The bottom of a frustrated band on an infinite decorated chain of four sites per cell

The operator cᵢ† puts a particle on site i. H is the sum of h over all shifts of the site numbers by multiples of 4. Enclose the lowest one-particle energy E₀ for
  (a) h = (−c₁†c₄ − c₁†c₆ + c₂†c₃ − c₃†c₄ − c₃†c₇ + c₄†c₇ + c₄†c₈ + h.c.) + 2c₁†c₁ − c₂†c₂
  (b) h = (c₁†c₄ − 2c₁†c₆ − c₂†c₃ − 2c₃†c₄ + c₃†c₇ − c₄†c₇ − 2c₄†c₈ + h.c.) + c₁†c₁
  (c) h = (−c₁†c₄ − c₁†c₆ + c₂†c₃ − c₃†c₄ − c₃†c₇ + c₄†c₇ − c₄†c₈ + h.c.)
  (d) h = (−2c₁†c₄ − c₁†c₆ − 2c₂†c₃ − c₃†c₄ + c₃†c₇ − 2c₄†c₇ − 2c₄†c₈ + h.c.)

Bounds, including intermediate ones, are rounded outwards (lower ones down, upper ones up). Percentages come from the rounded numbers as printed.

(a) For amplitudes that gain a phase z = exp(ik) per cell, H becomes
  [2, −z, 0, −1]
  [−z⁻¹, −1, 1, 0]
  [0, 1, −z − z⁻¹, −1 + z⁻¹]
  [−1, 0, −1 + z, z + z⁻¹]
Making every hopping negative can only lower E₀, as replacing ψ by |ψ| shows. The least ratio Hψ/ψ of any positive ψ is then a lower bound (Barta). With all hoppings negative and z = 1, (2, 3, 8, 8) goes to (−7, −13, −35, −34), so E₀ ≥ −35/8 ≥ −4.38.

With the true signs, and x = cos k in [−1, 1], the leading minors of H + 3.2 are
  5.2
  10.44
  −20.88x + 28.208 ≥ 7.328, least at x = 1
  −41.76x² + 16.88x + 61.3456 ≥ 2.7056, least at x = −1
The last is never negative and the others are positive, so by Sylvester's criterion E₀ ≥ −3.2. But det(H + 3.1) = −38.84x² + 15.42x + 50.5731 is −3.6869 at x = −1, so a level lies below −3.1.

Hence −3.2 ≤ E₀ ≤ −3.1, a gap of 3.0% of the upper bound's depth below the spectrum's mean (at 1/4). Numerically (uncertified) E₀ ≈ −3.1598, so the upper bound has 60% of the slack.

(b) Now H(z) is
  [1, −2z, 0, 1]
  [−2z⁻¹, 0, −1, 0]
  [0, −1, z + z⁻¹, −2 − z⁻¹]
  [1, 0, −2 − z, −2z − 2z⁻¹]
With all hoppings negative and z = 1, (1, 1, 3, 4) goes to (−5, −5, −19, −26), so E₀ ≥ −13/2 = −6.5.

With the true signs, the leading minors of H + 5.4 are
  6.4
  30.56
  61.12x + 158.624 ≥ 97.504, least at x = −1
  −244.48x² − 429.488x + 679.6096 ≥ 5.6416, least at x = 1
So E₀ ≥ −5.4. But det(H + 5.3) = −235.12x² − 406.494x + 622.1351 is −19.4789 at x = 1, so a level lies below −5.3.

Hence −5.4 ≤ E₀ ≤ −5.3, a gap of 1.8% of the upper bound's depth below the spectrum's mean (at 1/4). Numerically E₀ ≈ −5.3784, so the upper bound has 78% of the slack.

(c) Now H(z) is
  [0, −z, 0, −1]
  [−z⁻¹, 0, 1, 0]
  [0, 1, −z − z⁻¹, −1 + z⁻¹]
  [−1, 0, −1 + z, −z − z⁻¹]
With all hoppings negative and z = 1, (1, 1, 3, 3) goes to (−4, −4, −13, −13), so E₀ ≥ −13/3 ≥ −4.34.

With the true signs, the leading minors of H + 2.8 are
  2.8
  6.84
  −13.68x + 16.352 ≥ 2.672, least at x = 1
  27.36x² − 49.728x + 23.2656 ≥ 0.6698, least at x ≈ 0.909
So E₀ ≥ −2.8. But det(H + 2.7) = 25.16x² − 42.552x + 17.6941 is −0.2451 at x = 0.8, so a level lies below −2.7.

Hence −2.8 ≤ E₀ ≤ −2.7, a gap of 3.7% of the upper bound's depth below the spectrum's mean (at 0). Numerically E₀ ≈ −2.7321, so the lower bound has 68% of the slack.

(d) Now H(z) is
  [0, −z, 0, −2]
  [−z⁻¹, 0, −2, 0]
  [0, −2, z + z⁻¹, −1 − 2z⁻¹]
  [−2, 0, −1 − 2z, −2z − 2z⁻¹]
With all hoppings negative and z = 1, (3, 2, 5, 7) goes to (−16, −13, −35, −49), so E₀ ≥ −7.

With the true signs, the leading minors of H + 6.1 are
  6.1
  36.21
  72.42x + 196.481 ≥ 124.061, least at x = −1
  −289.68x² − 545.802x + 868.6441 ≥ 33.1621, least at x = 1
So E₀ ≥ −6.1. But det(H + 6) = −280x² − 520x + 797 is −3 at x = 1, so a level lies below −6.

Hence −6.1 ≤ E₀ ≤ −6, a gap of 1.7% of the upper bound's depth below the spectrum's mean (at 0). Numerically E₀ ≈ −6.0086, so the lower bound has 91% of the slack.